OH⁸⁺ at a bond length of 0.4: a two-sided bound from Temple's inequality, and the terms that raise the lower bound

An electron moves around two fixed nuclei on the z axis: A, of charge 8, at z = −0.2, and B, of charge 1, at z = 0.2. Its distances are a from A and b from B. E is the ground-state energy. In atomic units, without the constant Coulomb energy between A and B,
  H = −∇²/2 + V, with V = −8/a − 1/b.
The task is to bound E from both sides, without a basis set. Proved bounds are rounded outwards at each step, starting from unrounded values. The window and the final percentages come from the printed energies, and a number after “at most” is rounded up.

The configurations are |a − b| ≤ 0.4 ≤ a + b. Let c = (a² + b² − 0.16)/(2ab), the cosine of the angle between the directions to A and B. The lowest state is unique and has no nodes, so it is a function of a and b. With Δ = ∇²,
  |∇a|² = 1, |∇b|² = 1, ∇a·∇b = c, Δa = 2/a, Δb = 2/b.

Let E₁ be the next level among states of this form, or the start of their continuum if there is none. On these states (H − E)(H − E₁) ≥ 0, as no level lies between. For a trial state with mean ⟨H⟩ < E₁ and variance σ² = ⟨H²⟩ − ⟨H⟩², that gives
  ⟨H⟩ − σ²/(E₁ − ⟨H⟩) ≤ E ≤ ⟨H⟩ (Temple's inequality).
E₁ may be replaced by a proved lower bound that is still above ⟨H⟩, but not by a variational estimate, which is too high. So first bound E₁ from below.

Give the nuclei shares κ₁ and κ₂ of the kinetic energy, with κ₁ + κ₂ = 1. The two parts are hydrogen-like, with levels −32/(κ₁n²) and −1/(2κ₂n²) for n ≥ 1. At the best split, these add up to −(8/n₁ + 1/n₂)²/2. By Weyl's inequality, n₁ = n₂ = 1 bounds the lowest level, and n₁ = 2, n₂ = 1 the second. This proves E₁ ≥ −12.5.

That argument ignores how much the two nuclei's lowest orbitals overlap. The Birman–Schwinger principle uses it. Let T = (k² − ∇²)/2. The eigenvalues of T⁻¹(1/a) are 1/(kn) for n ≥ 1, and the largest belongs to the Sturmian exp(−ka). So in the inner product ⟨f|T|g⟩,
  kT⁻¹(8/a + 1/b) ≤ 9/2 + (8Π₁ + Π₂)/2,
where Π₁ and Π₂ project on the two nuclei's Sturmians. Their overlap is O = (1 + w) exp(−w), with w = 0.4k, so the second largest eigenvalue of 8Π₁ + Π₂ is Λ = 4.5 − √(12.25 + 8O²). At most one level lies below −k²/2 if 9/2 + Λ/2 ≤ k. Iterate, working from unrounded values and rounding k up:
  k | O | Λ | 9/2 + Λ/2
  5 | 0.4060 | 0.8164 | 4.9082
  4.91 | 0.4158 | 0.8077 | 4.9038
The condition holds at k = 4.91, which proves E₁ ≥ −12.1.

The better of these is E₁ ≥ −12.1. Now take ψ = P exp(−S). For any function g,
  H(g exp(−S)) = (Wg + ∇S·∇g − Δg/2) exp(−S), with W = V + ΔS/2 − |∇S|²/2.
The variance is the mean square of Hψ/ψ − ⟨H⟩, the deviation of the local energy. Each round shows how much of it lies in a few regions, but chooses its term by scanning a fixed list of 18 terms for P and 3 for S, with S limited to three terms in all. A constant in a denominator is tried at two values, and the better is used. Terms are ranked by the lower bound that they give. The best term, one of the next four, the one with the lowest ⟨H⟩ and a few drawn at random are shortlisted and optimized more thoroughly, and the best of them is kept. A large variational calculation, which is no part of the proof, is done first to set the regions and the constants, to measure gains and to judge when to stop.
The tables below are only computed. Those of the shortlists use unrounded values, and leave out near-ties with the best. For each state that is kept, P is optimized again after S is rounded, and ⟨H⟩ and σ² are enclosed by quadrature with rigorous error bounds.

Start with S = 8a + 0.1b and P = 1. The local energy is
  W = −0.9/b − 32.005 − 0.8c,
so its mean and variance follow from those of its terms, which are shown rounded:
  term | mean | covariances with the terms so far
  1/b | 2.50055 | 0.9675
  c | 0.30007 | −0.3303, 0.2837
Then ⟨H⟩ ≈ −34.49555 and σ² ≤ 0.490. Temple's correction is at most 0.490/22.3 ≤ 0.0220, which proves −34.5176 ≤ E ≤ −34.4955.

Round 1. Of four regions, which may overlap, those with the most variance are:
  region | probability | share of σ² | mean deviation there
  b < 0.2 | 2% | 78% | −3.4
  a > 0.4 | 4% | 27% | −0.1
  c < −0.6 | 8% | 27% | −0.2
With S = αa + βb, some shortlisted terms for P have these values of ∇S·∇g − Δg/2:
  g = (a − b)²: −2(a − b)/a + 2(a − b)/b + 2(c − 1) + 2α(1 − c)(a − b) + 2β(a − b)(c − 1)
  g = 1/(0.2 + b)²: 2/(b(0.2 + b)³) − 2β/(0.2 + b)³ − 2αc/(0.2 + b)³ − 3/(0.2 + b)⁴
  g = 1/(0.3 + a): 1/(a(0.3 + a)²) − α/(0.3 + a)² − βc/(0.3 + a)² − 1/(0.3 + a)³
With all the parameters optimized again for each shortlisted term:
  term | its coefficient | ⟨H⟩ | σ² | lower bound
  (a − b)² in P | 0.26 | −34.50367 | 0.118 | −34.5089
  (a − b)² in S | −0.25 | −34.50362 | 0.124 | −34.5091
  1/(0.2 + b)² in P | 0.0061 | −34.49698 | 0.280 | −34.5095
  1/(0.3 + a) in P | no gain (meaning under about 1% of what is left to gain)
Keep (a − b)² in P. Rounded, S = 7.81a + 0.3b and P = 1 + 0.27(a − b)².
Then ⟨H⟩ ≈ −34.503651 and σ² ≤ 0.119. Temple's correction is at most 0.119/22.4 ≤ 0.00532, which proves −34.50898 ≤ E ≤ −34.50365.

Round 2. Of four regions, which may overlap, those with the most variance are:
  region | probability | share of σ² | mean deviation there
  b < 0.2 | 2% | 55% | −0.2
  a > 0.4 | 5% | 36% | 0.25
  c < −0.6 | 9% | 17% | 0.14
With S = αa + βb, some shortlisted terms for P have these values of ∇S·∇g − Δg/2:
  g = b(a − b)²: −a²/b + 6a + 2b²/a − 9b − 2ac + 4bc + 2αab − 2αb² + βa² − 4βab + 3βb² + αa²c − 4αabc + 3αb²c + 2βabc − 2βb²c
  g = ab: −a/b − b/a − c + αb + βa + αac + βbc
  g = (a − b)⁶: −6(a − b)⁵/a + 6(a − b)⁵/b + 30(a − b)⁴(c − 1) + 6α(1 − c)(a − b)⁵ + 6β(a − b)⁵(c − 1)
  g = (a + b)²: −2(a + b)/a − 2(a + b)/b − 2(1 + c) + 2α(1 + c)(a + b) + 2β(1 + c)(a + b)
With all the parameters optimized again for each shortlisted term:
  term | its coefficient | ⟨H⟩ | σ² | lower bound
  b(a − b)² in P | −0.48 | −34.503256 | 0.0807 | −34.50686
  ab in P | −0.20 | −34.504113 | 0.0971 | −34.50845
  (a − b)³ in S | −0.29 | −34.504196 | 0.0409 | −34.50602
  (a − b)⁶ in P | −0.87 | −34.503921 | 0.0947 | −34.50815
  1/(0.3 + a) in P | −0.011 | −34.504331 | 0.0825 | −34.50802
  (a + b)² in P | −0.049 | −34.504113 | 0.0971 | −34.50845
Keep (a − b)³ in S, although 1/(0.3 + a) in P gives a lower ⟨H⟩. Rounded, S = 7.8a + 0.31b − 0.3(a − b)³ and P = 1 + 0.46(a − b)².
Then ⟨H⟩ ≈ −34.504162 and σ² ≤ 0.0419. Temple's correction is at most 0.0419/22.4 ≤ 0.00188, which proves −34.50605 ≤ E ≤ −34.50416.

Round 3. Of four regions, which may overlap, those with the most variance are:
  region | probability | share of σ² | mean deviation there
  b < 0.2 | 2% | 26% | 0.28
  a > 0.4 | 5% | 30% | 0.34
  c < −0.6 | 9% | 14% | 0.02
With S = αa + βb + γ(a − b)³, some shortlisted terms for P have these values of ∇S·∇g − Δg/2:
  g = 1/(1 + a + b): 1/(a(1 + a + b)²) + 1/(b(1 + a + b)²) − α(1 + c)/(1 + a + b)² − β(1 + c)/(1 + a + b)² − 2(1 + c)/(1 + a + b)³
  g = 1/(0.2 + b)³: 3/(b(0.2 + b)⁴) − 3β/(0.2 + b)⁴ + 9γ(1 − c)(a − b)²/(0.2 + b)⁴ − 3αc/(0.2 + b)⁴ − 6/(0.2 + b)⁵
  g = a²: −3 + 2αa + 6γa(1 − c)(a − b)² + 2βac
  g = (a + b)²: −2(a + b)/a − 2(a + b)/b − 2(1 + c) + 2α(1 + c)(a + b) + 2β(1 + c)(a + b)
  g = a: −1/a + α + 3γ(1 − c)(a − b)² + βc
With all the parameters optimized again for each shortlisted term:
  term | its coefficient | ⟨H⟩ | σ² | lower bound
  1/(1 + a + b) in P | −0.15 | −34.504777 | 0.0189 | −34.50562
  1/(0.2 + b)³ in P | 0.00020 | −34.504038 | 0.0390 | −34.50578
  (a − b)²/(a + b) in P | −0.014 | −34.504401 | 0.0346 | −34.50595
  a² in P | −0.11 | −34.504619 | 0.0259 | −34.50577
  (a + b)² in P | −0.043 | −34.504728 | 0.0212 | −34.50567
  a(a − b)² in P | no gain
  a in P | 0.68 | −34.504721 | 0.0197 | −34.50560
Keep a in P, although 1/(1 + a + b) in P gives a lower ⟨H⟩. Rounded, S = 8.4a + 0.31b − 0.4(a − b)³ and P = 1 + 0.54(a − b)² + 0.66a.
Then ⟨H⟩ ≈ −34.5047298 and σ² ≤ 0.0200. Temple's correction is at most 0.0200/22.4 ≤ 8.93×10⁻⁴, which proves −34.505623 ≤ E ≤ −34.504729.

Round 4. Of four regions, which may overlap, those with the most variance are:
  region | probability | share of σ² | mean deviation there
  b < 0.2 | 2% | 56% | 0.21
  a > 0.4 | 5% | 35% | −0.17
  c < −0.6 | 9% | 26% | 0.02
With S = αa + βb + γ(a − b)³, some shortlisted terms for P have these values of ∇S·∇g − Δg/2:
  g = b: −1/b + β + 3γ(a − b)²(c − 1) + αc
  g = (a − b)⁶: −6(a − b)⁵/a + 6(a − b)⁵/b + 30(a − b)⁴(c − 1) + 6α(1 − c)(a − b)⁵ + 6β(a − b)⁵(c − 1) + 36γ(1 − c)(a − b)⁷
  g = 1/(a + b): 1/(a(a + b)²) + 1/(b(a + b)²) − α(1 + c)/(a + b)² − β(1 + c)/(a + b)² − 2(1 + c)/(a + b)³
  g = 1/(0.3 + a + b): 1/(a(0.3 + a + b)²) + 1/(b(0.3 + a + b)²) − α(1 + c)/(0.3 + a + b)² − β(1 + c)/(0.3 + a + b)² − 2(1 + c)/(0.3 + a + b)³
  g = 1/(0.2 + b)²: 2/(b(0.2 + b)³) − 2β/(0.2 + b)³ + 6γ(1 − c)(a − b)²/(0.2 + b)³ − 2αc/(0.2 + b)³ − 3/(0.2 + b)⁴
With all the parameters optimized again for each shortlisted term:
  term | its coefficient | ⟨H⟩ | σ² | lower bound
  b in P | −1.3 | −34.5041829 | 0.0252 | −34.505306
  (a − b)⁶ in P | 1.0 | −34.5047451 | 0.00973 | −34.505179
  1/(a + b) in P | −0.0017 | −34.5047686 | 0.0184 | −34.505592
  1/(0.3 + a + b) in P | −0.0076 | −34.5047730 | 0.0183 | −34.505592
  1/(0.2 + b)² in P | 0.0011 | −34.5045542 | 0.0212 | −34.505500
Keep (a − b)⁶ in P, although 1/(0.3 + a + b) in P gives a lower ⟨H⟩. Rounded, S = 8.43a + 0.296b − 0.53(a − b)³ and P = 1 + 0.55(a − b)² + 0.685a + (a − b)⁶.
Then ⟨H⟩ ≈ −34.5047331 and σ² ≤ 0.0102. Temple's correction is at most 0.0102/22.4 ≤ 4.56×10⁻⁴, which proves −34.505190 ≤ E ≤ −34.504733.

Round 5. Of four regions, which may overlap, those with the most variance are:
  region | probability | share of σ² | mean deviation there
  b < 0.2 | 2% | 38% | 0.07
  a > 0.4 | 5% | 38% | −0.18
  c < −0.6 | 9% | 16% | within ±0.005
With all the parameters optimized again for each shortlisted term:
  term | its coefficient | ⟨H⟩ | σ² | lower bound
  1/(a + b) in P | −0.0067 | −34.5048122 | 0.00692 | −34.505121
  b(a − b)² in P | 0.13 | −34.5047314 | 0.00944 | −34.505153
  (a − b)²/(a + b) in P | −0.014 | −34.5047913 | 0.00785 | −34.505142
  1/(1 + a + b) in P | −0.16 | −34.5048602 | 0.00512 | −34.505089
Keep 1/(1 + a + b) in P. Rounded, S = 7.7a + 0.39b − 0.4(a − b)³ and P = 1 + 0.396(a − b)² − 0.175a + 1.05(a − b)⁶ − 0.165/(1 + a + b).
Then ⟨H⟩ ≈ −34.5048571 and σ² ≤ 0.00523. Temple's correction is at most 0.00523/22.4 ≤ 2.34×10⁻⁴, which proves −34.505092 ≤ E ≤ −34.504857.
In one more round, the computed lower bound comes within the search's tolerance of the large calculation's E, and the search stops without proving it.

The window is 2.4×10⁻⁴ wide, at most 6.9×10⁻⁶ of the binding energy below the continuum at 0. The large variational calculation gives E ≈ −34.504883 and E₁ ≤ −10.4 (computed). So 89% of the window lies below E, and a better bound on E₁ could cut Temple's correction by at most 8%.